Is there a gap in a four-state chain with the moves 01 ↔ 10, 21 ↔ 30 and 22 ↔ 31?

Each site of an infinite chain has the states |0⟩, |1⟩, |2⟩, |3⟩, and H = Σhᵢ, where hᵢ acts on 2 consecutive sites as P₁ + P₂ + P₃ + P₄, with orthogonal projectors on
P₁: |01⟩ − 2|10⟩
P₂: |21⟩ − 3|30⟩
P₃: 2|22⟩ − 3|31⟩
P₄: |11⟩
Bound Δ, the infimum of the positive spectrum over all finite defects and domain walls between zero-energy states.

All bounds are rounded outwards (lower ones down, upper ones up). The percentage width comes from the printed bounds.

The moves conserve the count N(1) + 2N(2) + 3N(3). Up to period 3, the repeating patterns on which no term acts are 0, 3, 02, 23, 002, 032 and 233.

Upper bounds. H maps a finite defect in such patterns only to other shapes and positions of it, and any positive level among these is at least Δ. A search of hundreds of defects for low levels gave these examples:
- …333 01 333…, …333 10 333…, …333 211 333… and …333 220 333… form a closed class, which stays in place. On it 130H = [[143,−52,−39,0], [−52,194,0,−60], [−39,0,143,0], [0,−60,0,40]]. Here the lowest level is at most 0.1277, a root of 325x⁴ − 1300x³ + 1679x² − 758x + 72.
- …333 121 333…, …333 130 333…, …333 2221 333…, …333 2230 333… and …333 2311 333… form a closed class, which stays in place. On it 130H = [[103,−39,−60,0,0], [−39,207,0,−60,0], [−60,0,93,−39,−60], [0,−60,−39,157,0], [0,0,−60,0,220]]. Here the lowest level is at most 0.1013, a root of 845x³ − 3380x² + 3534x − 324.
- …333 111 333…, …333 2211 333…, …333 2301 333…, …333 2310 333…, …333 2220 333… and …333 120 333… form a closed class, which stays in place. On it 130H = [[350,−60,0,0,0,0], [−60,183,−39,0,0,0], [0,−39,143,−52,0,0], [0,0,−52,194,−60,0], [0,0,0,−60,80,−60], [0,0,0,0,−60,90]]. Here the lowest level is at most 0.0892888.

On 3 sites, h₁+h₂ splits the strings on which it acts into connected classes:
001 010 100: [[1,−2,0], [−2,5,−2], [0,−2,4]]/5, eigenvalues 0, 3/5, 7/5
011 101 110: [[6,−2,0], [−2,5,−2], [0,−2,9]]/5, eigenvalues 3/5, 7/5, 2
012 102 (and 10 more with this spectrum): [[1,−2], [−2,4]]/5, eigenvalues 0, 1
111: 2
112 (and 1 more with this spectrum): 1
201 210 300: [[2,−4,0], [−4,9,−3], [0,−3,9]]/10, characteristic polynomial x(25x² − 50x + 23), eigenvalues 0, (5 − √2)/5, (5 + √2)/5
211 220 301 310: [[143,0,−39,0], [0,40,0,−60], [−39,0,143,−52], [0,−60,−52,194]]/130, characteristic polynomial 325x⁴ − 1300x³ + 1679x² − 758x + 72, eigenvalues 0.128, 0.730, 1.27, 1.87
221 230 311: [[53,−39,−60], [−39,117,0], [−60,0,220]]/130, characteristic polynomial (x − 1)(65x² − 130x + 18), eigenvalues (65 − √3055)/65, 1, (65 + √3055)/65
222 231 312: [[8,−6,−6], [−6,9,0], [−6,0,9]]/13, eigenvalues 0, 9/13, 17/13

A short certificate, checked exactly, is M = 0.32{h₁,h₂} + 0.68{h₂,h₃} + {h₁,h₃} + ΣᵢΣ_P aᵢ(P) Pᵢ ≥ 0, where h = ΣP:
projector | a₁, a₂, a₃ | 1 − Σa
P₁ | 0.086, 0.328, 0.554 | 0.032
P₂ | 0.25, 0.636, 0.082 | 0.032
P₃ | 0.236, 0.665, 0.067 | 0.032
P₄ | 0.001, 0.31, 0.657 | 0.032
The anticommutators have total weight 1 at each distance up to 2, as in H², and farther terms commute and have products ≥ 0. So the translates of M add up to at most H² − 0.032H, and Δ ≥ 0.032.

Lower bounds. Let εₘ be the least nonzero level of m consecutive terms with open ends. Terms more than 1 apart commute, so their products are ≥ 0, and ‖h‖ ≤ 1. Squaring the block and adding its translates, as Knabe did, then gives Δ ≥ (mεₘ − 1)/(m − 1), which no length below makes positive. More flexibly, a semidefinite program makes Σᵢⱼhᵢhⱼ/(m − |i − j|) − γΣhᵢ/m + Y⊗1 − 1⊗Y ≥ 0 on the block, where Y acts on the excited states of m − 1 terms, within each class of strings that they connect. Over all translates Y cancels and only distant products are missing, so H² ≥ γH and Δ ≥ γ.
m | largest matrix | εₘ ≥ | in the class of | unknowns in Y | γ | seconds
2 | 4 | 0.1276 | 211 | 4 | fails (≈ −0.028) | 0.04
3 | 7 | 0.0892 | 2211 | 45 | 0.0859 | 0.4
4 | 14 | 0.0892 | 02211 | 338 | 0.0892887 | 1
5 | 27 | 0.0892 | 002211 | – | not run | 0.5

What mattered at m = 4. Each version of that inequality is limited by a worst block state (uncertified), whose products at distance 0, 1, … add up to about the best γ, in units of its energy. With Y = 0 it has 2, 23, 48, 27% of its energy on successive terms (averaged over degenerate states), whereas Y forces equal shares.
version | % of its energy in the leading parts of h | products by distance | γ
Y = 0 | P₁: 45, P₃: 42, P₂: 12, P₄: 1 | 1.000, −1.217, 0.005, ≈0 | none
no products beyond distance 1 | P₁: 54, P₃: 34, P₂: 11, P₄: 1 | 1.0000, −0.9936 | 0.00635
full | P₁: 44, P₃: 42, P₂: 13, P₄: 1 | 1.0000, −0.9139, 0.0032, ≈0 | 0.0892887

So 0.0892887 ≤ Δ ≤ 0.0892888, a width of under 0.001% of the upper bound.